The magnetization curve of the spin-(½, 3/2) Heisenberg comb on a J₁–J₂ backbone

Each cell n ∈ ℤ has spins aₙ and bₙ of lengths ½ and 3/2 (ħ = 1), and

H = H₀ − h Sᶻ_total, with H₀ = Σₙ [aₙ·aₙ₊₁ + 1.5 aₙ·bₙ + 0.5 aₙ·aₙ₊₂].

Bound M, the ground state's Sᶻ per cell, for h ≥ 0.

Bounds on energies, M and h are rounded outwards (lower ones down, upper ones up). Widths come from the printed bounds.

Let e(h) be the ground-state energy per cell. At h = 2, the translates of

K = 0.6 a₁·a₂ + 0.4 a₂·a₃ + 0.8 a₁·b₁ + 0.7 a₂·b₂ + 0.5 a₁·a₃ − 1.3 aᶻ₁ − aᶻ₂ + 0.3 aᶻ₃ − 1.1 bᶻ₁ − 0.9 bᶻ₂

add up to H. The lowest sectors of K begin at −3.124 for total Sᶻ = ½ (26 states), −3.922 for 3/2 (20), −3.9803 for 5/2 (12) and −3.556 for 7/2 (5). So e(2) ≥ −3.981.

Below, L ≤ e comes in the same way from clusters of up to seven spins, with the best added operator that cancels between translates. These are separate certificates, which are not printed, and L(2) = −3.8615 improves on the bound from K. A matrix-product state with ⟨H₀⟩ ≤ ε and magnetization m (both rounded safely) gives e ≤ U = ε − hm, rounded up. Reversing all spins shows that M ≥ 0 for h > 0. A ground state at h is a trial state at h′, so (h′ − h)M ≤ U(h) − L(h′), and the best h′ on each side gives the last column. A cluster certificate proves M = 2 for h > 4.907.

h | ε | m | U | L | proved M
0 | −1.9823 | 0 | −1.9823 | −2 | within ±0.70
0.4 | −1.853 | 1 | −2.253 | −2.2602 | 0.63 to 1.01
0.8 | −1.853 | 1 | −2.653 | −2.6586 | 0.982 to 1.008
1.2 | −1.853 | 1 | −3.053 | −3.0582 | 0.991 to 1.011
1.6 | −1.853 | 1 | −3.453 | −3.4589 | 0.994 to 1.022
2 | −1.853 | 1 | −3.853 | −3.8615 | 0.99 to 1.22
2.4 | −1.1614 | 1.3148 | −4.3169 | −4.338 | 1.13 to 1.39
2.8 | −0.9125 | 1.4102 | −4.861 | −4.872 | 1.30 to 1.48
3.2 | −0.6493 | 1.5 | −5.4493 | −5.4522 | 1.44 to 1.58
3.6 | −0.3178 | 1.5965 | −6.0652 | −6.078 | 1.53 to 1.69
4 | −0.0523 | 1.6666 | −6.7187 | −6.739 | 1.60 to 1.77
4.4 | 0.1596 | 1.717 | −7.3952 | −7.43 | 1.64 to 1.84
4.8 | 0.935 | 1.884 | −8.1082 | −8.128 | 1.71 to 1.98
5.2 | 1.5 | 2 | −8.9 | −8.9 | 2

The trial energy −1.853 − h exceeds L(0.4) by at most 0.0072 and L(2) by at most 0.0085, so 1 − 0.0072/(h − 0.4) ≤ M ≤ 1 + 0.0085/(2 − h) in between. For 0.8 ≤ h ≤ 1.6, this keeps M within 0.982 to 1.022, where 1 is 1/2 of saturation. The trial state at h = 0.4 has, averaged over n, ⟨aᶻₙ⟩ = −0.162, ⟨bᶻₙ⟩ = 1.162, ⟨aₙ·aₙ₊₁⟩ = −0.046, ⟨aₙ·bₙ⟩ = −1.204 and ⟨aₙ·aₙ₊₂⟩ = −0.001.

At h = 1.2, the rows 0.4 and 2 give (−2.2602 + 3.053)/0.8 ≤ M ≤ (−3.053 + 3.8615)/0.8. That interval depends on the cluster (a run of sites in the order a₁, b₁, a₂, …) as follows. The row a₁…a₃ beats the −3.981 of K on the same cluster, because K has only simple weights and no other added operator.

best of up to three clusters of each length, by the sum of both L | L(0.4) | L(2) | M(1.2) | width, as a part of saturation | time
a₁…a₃ | −2.293 | −3.904 | 0.95 to 1.07 | 6.0% | 0.4 s
a₁…b₃ | −2.288 | −3.888 | 0.956 to 1.044 | 4.4% | 0.9 s
first table (up to 7 spins) | −2.2602 | −3.8615 | 0.991 to 1.011 | 1.0% | 7 s

The rounded table can't prove an exactly flat plateau, but it limits how wide one can be. A state of magnetization M has ⟨H₀⟩ ≥ L + hM for every row of the first table. To be a ground state it must lie at or below every trial energy, which is possible only between the fields listed here for chosen values of M.

M | ⟨H₀⟩ ≥ | lowest h | highest h
0 | −2 | 0 | (−1.853 + 2)/1 ≤ 0.15
1 | −1.8582 | (−1.8582 + 1.9823)/1 ≥ 0.12 | (−1.1614 + 1.8582)/(1.3148 − 1) ≤ 2.22